The transverse-field Ising model on an 11-site fragment of the face-centred cubic lattice, at Γ = 1.5

With Pauli matrices on 11 sites, H = C − Γ Σ Xᵢ and C = Σ J ZᵢZⱼ over 18 bonds:
J = 2 on 5–9, 6–10, 9–11, 10–11
J = 1 on 1–5, 2–6, 3–5, 4–6, 5–7, 6–8
J = −1 on 1–3, 1–7, 2–4, 2–8, 3–7, 4–8, 5–11, 6–11
Bound the lowest energy E₀.

Bounds are rounded outwards (lower ones down, upper ones up), and the values g(b) are rounded down before they are summed. Errors come from the printed bounds.

C is least, −22, in 2 configurations, such as {1,2,3,4,7,8,9,10} down. So −22 − 11×1.5 = −38.5 ≤ E₀ ≤ −22. Give each site half of its bonds' energy, of size at most ½Σ|J|. Xᵢ anticommutes with that, so E₀ ≥ −6×√(1.5² + 1.5²) − 2×√(1.5² + 2²) − 3×√(1.5² + 3²) ≥ −27.791.

No off-diagonal element is positive, so E₀ ≥ min Hψ/ψ over configurations, for any ψ > 0 (Barta). Take ψ = r^(C/2) with r = 0.737. If flipping site i raises C by 2bᵢ, then Hψ/ψ = Σ g(bᵢ) with g(b) = −b/2 − 1.5×0.737ᵇ, which is at least −3.241 at b = 6, −2.443 at 4, −2.101 at 3, −1.815 at 2, −1.606 at 1, −1.5 at 0, −1.536 at −1, −1.762 at −2, −2.248 at −3, −3.085 at −4, −6.361 at −6. The worst configuration at each value of C:
C | configurations | down spins of the worst | Hψ/ψ
−22 | 2 | {1,2,3,4,7,8,9,10} | 3g(6) + 2g(4) + 6g(3) ≥ −27.215
−16 | 24 | {1,2,3,4,7,9,10} | 2g(6) + 3g(4) + 3g(3) + 2g(1) + g(−3) ≥ −25.574
−14 | 16 | {1,2,3,4,7,8,9} | g(6) + g(4) + 6g(3) + 2g(2) + g(−4) ≥ −25.005
−10 | 104 | {1…5,7,8,9,10} | g(6) + 2g(4) + 3g(3) + 3g(1) + g(0) + g(−6) ≥ −27.109
−8 | 136 | {1,3,7,9} | g(6) + g(4) + 3g(3) + g(2) + 3g(1) + 2g(−4) ≥ −24.79
−6 | 44 | {1,2,3,4,7,8} | 6g(3) + 2g(2) + g(−2) + 2g(−4) ≥ −24.168
−4 | 192 | {1…5,7,9,10} | 3g(4) + 5g(1) + g(0) + g(−3) + g(−6) ≥ −25.468
−2 | 368 | {1…5,7,8,9} | 3g(3) + g(2) + 3g(1) + 2g(0) + g(−4) + g(−6) ≥ −25.382
0 | 232 | {1,3,7} | 3g(3) + g(2) + 3g(1) + g(−2) + 3g(−4) ≥ −23.953
2 | 176 | {1…10} | g(2) + 6g(1) + 2g(0) + 2g(−6) ≥ −27.173
4 | 320 | {1,3,5,7,9} | 6g(1) + 2g(0) + 2g(−4) + g(−6) ≥ −25.167
6 | 296 | {} | 6g(1) + g(−2) + 4g(−4) ≥ −23.738
8 | 120 | {1} | 3g(1) + 3g(−1) + 2g(−2) + 3g(−4) ≥ −22.205
10 | 18 | {1,2} | 6g(−1) + 3g(−2) + 2g(−4) ≥ −20.672
So Barta's bound is E₀ ≥ −27.215.

The eigenvector certifies −25.42204 ≤ E₀ ≤ −25.42203. It has mean X ≈ 0.42, and weight ≈ 0.58 on the 2 minima of C. Optimized Barta and Rayleigh bounds, with sizes counted after symmetry, and errors from that upper end relative to the 3.42203 that it gains below −22:
  log ψ ∝ C (1 parameter): −27.203 (52%) and −24.560 (25%)
  a weight per bond (5 parameters): −26.218 (23%) and −24.857 (17%)
  + ZᵢZⱼ at distance 2 (10 parameters): −25.860 (13%) and −25.224 (5.8%)
  + all ZᵢZⱼ (13 parameters): −25.788 (11%) and −25.318 (3.0%)
  + any function of each bᵢ (21 parameters, 0.1 s): −25.523 (3.0%) and −25.387 (1.0%)
Minimizing ⟨H⟩ subject only to ⟨O†O⟩ ≥ 0 needs no enumeration. It gives −25.923 (15%; 43 moments) with O spanned by 1 and single Paulis, −25.923 (15%; 88 moments) with bond ZZ too and −25.454 (0.93%; 456 moments, 0.4 s) with all bond strings.

The two simple lower bounds at other fields, each retuned:
Γ | anticommutation ≥ | r | Barta ≥ | E₀ ≤
0.25 | −22.19 | 0.53 | −22.28 | −22.09
1 | −24.78 | 0.681 | −24.63 | −23.50
3 | −40.07 | 0.8371 | −38.61 | −36.43
10 | −112.39 | 0.9489 | −111.38 | −110.81